Bounds from concavity in the extended Hubbard model on a chain with triangles, pentagons and four sites per cell at n = 1/2

Spin-½ electrons move on an infinite one-dimensional lattice with sites A, B, C and D in each cell. Each cell's bonds, with the far end's cell offset in brackets, are of four types:
  α: A–B
  β: A–D, B–D
  γ: A–B(1)
  δ: A–C(1), C–B(1)
Coordination numbers are 4 for A and B, and 2 for C and D.

  H = Σ_bonds [−t T_ij + V n_i n_j] + Σ_sites U d_i,

with T_ij = Σ_σ (c†_iσ c_jσ + h.c.), n_i = n_i↑ + n_i↓ and d_i = n_i↑ n_i↓. Here t = 1, V = 1 and U = 4. There are n = 1/2 electrons per site, or 2 per cell, and e is the ground-state energy per site. What do energy bounds at other values of U prove about w = ⟨∂H/∂U⟩ per site, in any ground state at U = 4?

Bounds on e and w are rounded outwards (lower ones down, upper ones up). Gaps come from the printed numbers.

Here w = 0.5⟨d_i on A and B⟩ + 0.25⟨d_i on C⟩ + 0.25⟨d_i on D⟩, averaged over equivalent terms. The ground state at U = 4 is a trial state at any other U, so e(U) ≤ e(4) + (U − 4)w. A lower bound at a larger U therefore limits w from below, and one at a smaller U from above.

Lower bounds come from Anderson's argument. In a symmetry-averaged state equivalent terms have equal means, so one cell of H − μ Σ n_i has the same mean as any cluster operator h with the same total coefficient for each type of term. That mean is at least the lowest level of h over all particle numbers, or the sum of these if several clusters share h. The equivalent sites are A ~ B. The coefficients are optimized on the sites A0 B0 D0 B1 (I) and A0 B0 D0 C1 (II), and then on A0 B0 C0 D0 A1 B1 C1 D1, there with T_ij and S_i·S_j allowed on further pairs (S_i the spin at i), in 6 s a point. Sites are named by position, so B1 is site B of cell 1. Upper bounds are from matrix-product states of bond dimension up to 56. The gap between the two is given relative to the energy that the upper bound gains over uncorrelated sites, filled at random so as to minimize just the on-site terms.

At U = 4, with sites numbered from 1 as listed, the coefficients on four sites, at μ = −0.13, round to
  h on I = −0.27 T_12 − 0.2 T_13 − 0.05 T_23 − T_14 + 3.74 d_1 + 0.34 d_2 + 0.13 d_4 + 1.26 d_3 + 1.25 n_1 n_2 + 1.94 n_1 n_3 + 0.46 n_2 n_3 + n_1 n_4 − 1.31 n_1 − 0.94 n_2 − 0.02 n_4 − 1.3 n_3.
  h on II = −0.73 T_12 − 0.73 T_13 − 1.02 T_23 − 2 T_14 + 5.14 d_1 − 1.35 d_2 + 4 d_4 + 2.74 d_3 − 0.25 n_1 n_2 + 1.54 n_1 n_3 − 1.94 n_2 n_3 + 2 n_1 n_4 + 0.62 n_1 + 1.91 n_2 + 0.13 n_4 + 1.43 n_3.
With 0, 1, 2, … electrons the lowest levels are about 0.00, −1.96, −2.430, −2.428, −2.428, −2.34, −1.32, 5.99, 16.93 on I; 0.00, −1.840, −1.846, −1.64, −1.847, −0.89, 1.72, 10.90, 24.11 on II. The proved minima give e ≥ [−2.4300 − 1.8472 − 0.13 × 2]/4 ≥ −1.135.

At U = 8, the coefficients on four sites, at μ = 0.34, round to
  h on I = −0.13 T_12 − 0.17 T_13 − 0.04 T_23 − T_14 + 5.44 d_1 + 0.43 d_2 + 0.52 d_4 + 1.8 d_3 + 1.67 n_1 n_2 + 2.49 n_1 n_3 + 0.58 n_2 n_3 + n_1 n_4 − 1.91 n_1 − 1.12 n_2 + 0.07 n_4 − 1.51 n_3.
  h on II = −0.87 T_12 − 0.89 T_13 − 0.9 T_23 − 2 T_14 + 9.41 d_1 + 0.2 d_2 + 8 d_4 + 6.2 d_3 − 0.67 n_1 n_2 + 1.63 n_1 n_3 − 2.7 n_2 n_3 + 2 n_1 n_4 + 0.15 n_1 + 2.13 n_2 − 0.34 n_4 + 1.17 n_3.
The levels are about 0.00, −2.37, −2.460, −2.455, −2.37, −1.95, −0.35, 8.27, 22.21 on I; 0.00, −2.349, −2.346, −2.25, −2.360, −0.31, 3.69, 14.65, 31.07 on II. The proved minima give e ≥ [−2.4604 − 2.3604 + 0.34 × 2]/4 ≥ −1.036. A separate certificate, not shown, has less rounded coefficients, and its own minima over all particle numbers give −1.032.

The table's other lower bounds, including all those on 8 sites, come from separate certificates that are not shown. Unless stated otherwise, what follows uses the better lower bound in each row.
U | lower bound, 4 sites | lower bound, 8 sites | upper bound | uncorrelated sites | gap
0 | −1.358 | −1.076 | – | – | –
1 | −1.281 | −1.008 | – | – | –
2 | −1.222 | −0.957 | −0.823 | 0.375 | 11%
3 | −1.174 | −0.916 | – | – | –
4 | −1.135 | −0.884 | −0.745 | 0.375 | 12%
6 | −1.075 | −0.837 | – | – | –
8 | −1.032 | −0.805 | −0.665 | 0.375 | 13%
12 | −0.975 | −0.764 | – | – | –
16 | −0.941 | −0.739 | – | – | –

The chords from U = 4 are:
  to 0: w ≤ (−0.745 + 1.076)/4 ≤ 0.083
  to 1: w ≤ (−0.745 + 1.008)/3 ≤ 0.088
  to 2: w ≤ (−0.745 + 0.957)/2 ≤ 0.106
  to 3: w ≤ (−0.745 + 0.916) ≤ 0.171
  to 6: w ≥ (−0.837 + 0.745)/2 ≥ −0.046
  to 8: w ≥ (−0.805 + 0.745)/4 ≥ −0.015
  to 12: w ≥ (−0.764 + 0.745)/8 ≥ −0.003
  to 16: w ≥ (−0.739 + 0.745)/12 ≥ 0.000
So 0.000 ≤ w ≤ 0.083, from U = 16 and 0. The trial state has 0.030 (uncertified). With four sites the range is −0.017 to 0.154. The short chord to 6 is not the best, and over so small a step the gap 0.139 amounts to 0.070 in w. The lower limit adds nothing to the obvious w ≥ 0.

At U = 2 the best chords go to 16 and 0: w ≥ (−0.739 + 0.823)/14 ≥ 0.006 and w ≤ (−0.823 + 1.076)/2 ≤ 0.127, against 0.050 in the trial state.
At U = 8 the best chords go to 16 and 2: w ≥ (−0.739 + 0.665)/8 ≥ −0.010 and w ≤ (−0.665 + 0.957)/6 ≤ 0.049, against 0.013 in the trial state.
These two ranges overlap, so they do not prove that w changes at all. Concavity also fills in the table: e(5) is at least the average of −0.884 and −0.837, so at least −0.861, and at most −0.745 + 1 × (0.083) ≤ −0.662.